Sharing out the kinetic energy in H₄³⁺ as a trapezoid

Nuclei 1,2 (charge 1) are at height z = 0, 0.75 from the z axis, at azimuths 0° and 180°; nuclei 3,4 (charge 1) are at height z = 1.8, 1.5 from the z axis, at azimuths 0° and 180°. They are held fixed. An electron in ℝ³, at distances r₁, …, r₄ from them, has H = −½Δ − 1/r₁ − 1/r₂ − 1/r₃ − 1/r₄ in atomic units. How well do fragments of fewer than 4 nuclei bound its ground energy E from below?

Bounds are rounded outwards (lower ones down, upper ones up). Gaps, and the percentages of them closed, come from the printed bounds.

The point group C₂v makes the sites within {1,2} and {3,4} equivalent. The distances are
site | to 1 | to 2 | to 3 | to 4
1 | 0 | 1.5 | 1.95 | 2.88
3 | 1.95 | 2.88 | 0 | 3

If H is an average of Hamiltonians with charges on fewer sites, E is at least the average of their ground energies, since H's ground state is a trial state for each of these fragments. If each fragment's weight is shared among its images under C₂v, it's enough to match the total charges 2 on {1,2} and 2 on {3,4}. Single atoms do best with charge 4 each and the weights 1/2 and 1/2, which gives E ≥ −8. For more sites, a search with linear programs picks weights, and charges in steps of 0.25. Pairs are certified in spheroidal coordinates, larger fragments by Birman–Schwinger.

With nearest-neighbour pairs:
−½Δ − 2/r₁ − 2/r₃ (sites 1.95 apart) ≥ −3.221, weight 1
Its images average to H, so E ≥ −3.221.

With all pairs:
−½Δ − 2/r₁ − 2/r₄ (sites 2.88 apart) ≥ −2.752, weight 1
Its images average to H, so E ≥ −2.752.

With triples:
−½Δ − 1/r₁ − 1.5/r₂ − 1.5/r₃ (sites 1.5, 1.95, 2.88 apart) ≥ −2.496, weight 3/5
−½Δ − 1.25/r₁ − 1.25/r₃ − 1.5/r₄ (sites 1.95, 2.88, 3 apart) ≥ −2.161, weight 2/5
The charges add up: (3/5)(2.5) + (2/5)(1.25) = 2 on {1,2}; (3/5)(1.5) + (2/5)(2.75) = 2 on {3,4}. So E ≥ −(3/5)(2.496) − (2/5)(2.161) ≥ −2.362.

All 4 nuclei together, with 14 Sturmian shells each, give −2.1708 ≤ E ≤ −2.1682 in 2.1 s. Gaps are measured from −2.1682.
fragments | site sets tried | lower | gap/(−E) | previous gap closed | added time
atoms | 2 | −8 | 269% | – | –
nearest-neighbour pairs | 2 | −3.221 | 49% | 82% | 0.2 s
all pairs | 4 | −2.752 | 27% | 45% | 0.2 s
triples | 2 | −2.362 | 8.9% | 67% | 11 s

By weight, the chosen pairs are 2.88 apart, against 2.36 over all 6 pairs. Searching again without one pair and its equivalents takes −2.752 to −3.180 for {1,4}. The pair bound lets each fragment choose its own state, with these uncertified moments:
state | ⟨−½Δ⟩ | ⟨1/r⟩ at 1,2 | ⟨1/r⟩ at 3,4
{1,4}, charges 2, 2 | 1.82 | 1.14 | 1.14
all 4 | 0.70 | 0.919 | 0.517
On average they pay 1.82 of kinetic energy for 4.57 of attraction, where the real state pays 0.70 for 2.9.

The nuclei repel by at least 2.719, so the −2.752 from all pairs, unlike the atoms' bound, puts this geometry above −0.5, the energy of hydrogen and 3 distant bare nuclei.